Positive kernels for the spin-½ chain with Heisenberg couplings 1/r⁶ and short-range Heisenberg bonds

Each site n ∈ ℤ has a spin Sₙ of length ½ (ħ = 1), and

H = Σₙ Σᵣ J(r) Sₙ·Sₙ₊ᵣ + Σₙ [−0.25 Sₙ·Sₙ₊₁],

with J(r) = 1/r⁶ for every r ≥ 1. Bound the ground-state energy per site, e, with no cut-off on the range.

Bounds are rounded outwards (lower ones down, upper ones up), and each term of a lower bound, such as the self-energy, is rounded down. Gaps and percentages come from the printed numbers.

For a block of ℓ adjacent spins with total spin T, let Q(ℓ) = T² ≥ 0. Summed over positions, it holds each pair at distance r < ℓ with weight 2(ℓ − r), and each Sₙ² with weight ℓ. Since J = 1, 1/64, 1/729, 1/4096, 1/15625, 1/46656, … is convex, the numbers a(ℓ) = [J(ℓ − 1) − 2J(ℓ) + J(ℓ + 1)]/2 are positive: a(4) ≈ 0.000474, a(5) ≈ 0.0000688, a(6) ≈ 0.0000148, a(7) ≈ 4.12×10⁻⁶, …. Per site, the sum of a(ℓ)Q(ℓ) over ℓ ≥ 4 is ½G(0) Sₙ² + Σᵣ G(r) Sₙ·Sₙ₊ᵣ, where G equals J for r ≥ 3 and continues inwards along a straight line, G(2) = 7463/2985984, G(1) = 1805/497664 and G(0) = 14197/2985984. G is called a positive kernel because this operator is nonnegative. Odd blocks have half-integer spin and Q ≥ 3/4, but the 0.00006 or so that this adds is left out here.

Taking that operator out of H leaves J − G = 495859/497664 at r = 1 and 39193/2985984 at r = 2, the short-range terms, and the self-energy −(14197/5971968) Sₙ² = −14197/7962624. Apart from that constant, this is the sum of the translates of

K = (371443/995328) (S₁·S₂ + S₂·S₃) + (39193/2985984) S₁·S₃,

and so at least K's lowest level per site. The sectors of K begin at −0.36991 for total spin ½ (2 multiplets) and 0.190 for 3/2 (1). So e ≥ −0.37 − 0.0018 = −0.3718.

A matrix-product state of bond dimension 24, with blocks of over 49 spins bounded piecewise by Cauchy–Schwarz, gives e ≤ −0.32969. It has ⟨Q(4)⟩ = 0.77, ⟨Q(5)⟩ = 0.90, ⟨Q(6)⟩ = 0.85, ⟨Q(7)⟩ = 0.94 and ⟨Q(12)⟩ = 0.98. Its Σ a(ℓ)[⟨Q(ℓ)⟩ − min Q(ℓ)] over 4 ≤ ℓ ≤ 49 is 0.00039, which is 0.9% of the gap from −0.32969 down to −0.3718.

Using only blocks with ℓ ≥ 6 gives G(0), …, G(4) ≈ 0.000277, 0.000234, 0.000192, 0.000149, 0.000107, so J − G ≈ 0.9998, 0.0154, 0.0012, 0.0001. Sharing each remaining term unevenly among its copies on five spins gives

K = 0.1 S₁·S₂ + 0.2749 S₂·S₃ + 0.2749 S₃·S₄ + 0.1 S₄·S₅ + 0.0154 S₂·S₄ + 0.0006 S₁·S₄ + 0.0006 S₂·S₅ + 0.0001 S₁·S₅.

The sectors of K begin at −0.3484 for total spin ½, −0.242 for 3/2 and 1533/8000 ≈ 0.192 for 5/2. So e ≥ −0.3484 − 0.0002 (self-energy) − 0.0001 (rounding of the couplings) = −0.3487, leaving out the odd blocks' gain of about 4×10⁻⁶.

Below, couplings that fit in a cluster are bounded by minimizing over density matrices with equal left and right marginals. The longer ones are each set to their least value, −0.75 J(r), or absorbed in a kernel that equals J at those distances. It is the straight line, or an optimized one that may hold any squares of weighted sums of 25 adjacent spins and reweight the odd blocks. A gap is the distance to −0.32969 as a fraction of |e| ≈ 0.32969.

spins | ΣJ beyond the cluster | bond by bond | gap | straight line | gap | optimized | gap | its time
3 | 0.0017 | −0.373 | 13% | −0.3717 | 13% | −0.3717 | 13% | 0.1 s
4 | 0.00035 | −0.373 | 13% | −0.3717 | 13% | −0.3717 | 13% | 0.1 s
5 | 0.00010 | −0.348 | 5.6% | −0.348 | 5.6% | −0.348 | 5.6% | 0.1 s
6 | 0.000038 | −0.348 | 5.6% | −0.348 | 5.6% | −0.348 | 5.6% | 0.1 s
7 | 0.000017 | −0.3395 | 3.0% | −0.3395 | 3.0% | −0.3395 | 3.0% | 0.4 s
8 | 8.2×10⁻⁶ | −0.3395 | 3.0% | −0.3395 | 3.0% | −0.3395 | 3.0% | 0.2 s
9 | 4.4×10⁻⁶ | −0.3360 | 1.9% | −0.3360 | 1.9% | −0.3360 | 1.9% | 0.4 s
10 | 2.5×10⁻⁶ | −0.3360 | 1.9% | −0.3360 | 1.9% | −0.3360 | 1.9% | 4 s

Altogether −0.3360 ≤ e ≤ −0.32969. The lower bound comes from the table's optimized entry for ten spins, by a separate certificate that is not printed. On ten spins the treatment of the far bonds hardly matters. The kernels there, and the uncertified means of Sₙ·Sₙ₊ᵣ, are:

r | J | straight-line G | optimized G | mean with the optimized G | in the trial state
0 | – | 0.0000054 | 0.0000963 | – | –
1 | 1.0 | 0.0000049 | 0.0000833 | −0.452 | −0.443
2 | 0.016 | 0.0000045 | 0.0000747 | 0.189 | 0.181
3 | 0.0014 | 0.0000040 | 0.0000658 | −0.171 | −0.148
4 | 0.00024 | 0.0000036 | 0.0000569 | 0.128 | 0.102
5 | 0.000064 | 0.0000032 | 0.0000479 | −0.139 | −0.091
6 | 0.000021 | 0.0000027 | 0.0000389 | 0.128 | 0.072
7 | 8.5×10⁻⁶ | 0.0000023 | 0.0000299 | −0.171 | −0.066
8 | 3.8×10⁻⁶ | 0.0000019 | 0.0000209 | 0.189 | 0.055
9 | 1.9×10⁻⁶ | 0.0000014 | 0.0000121 | −0.452 | −0.052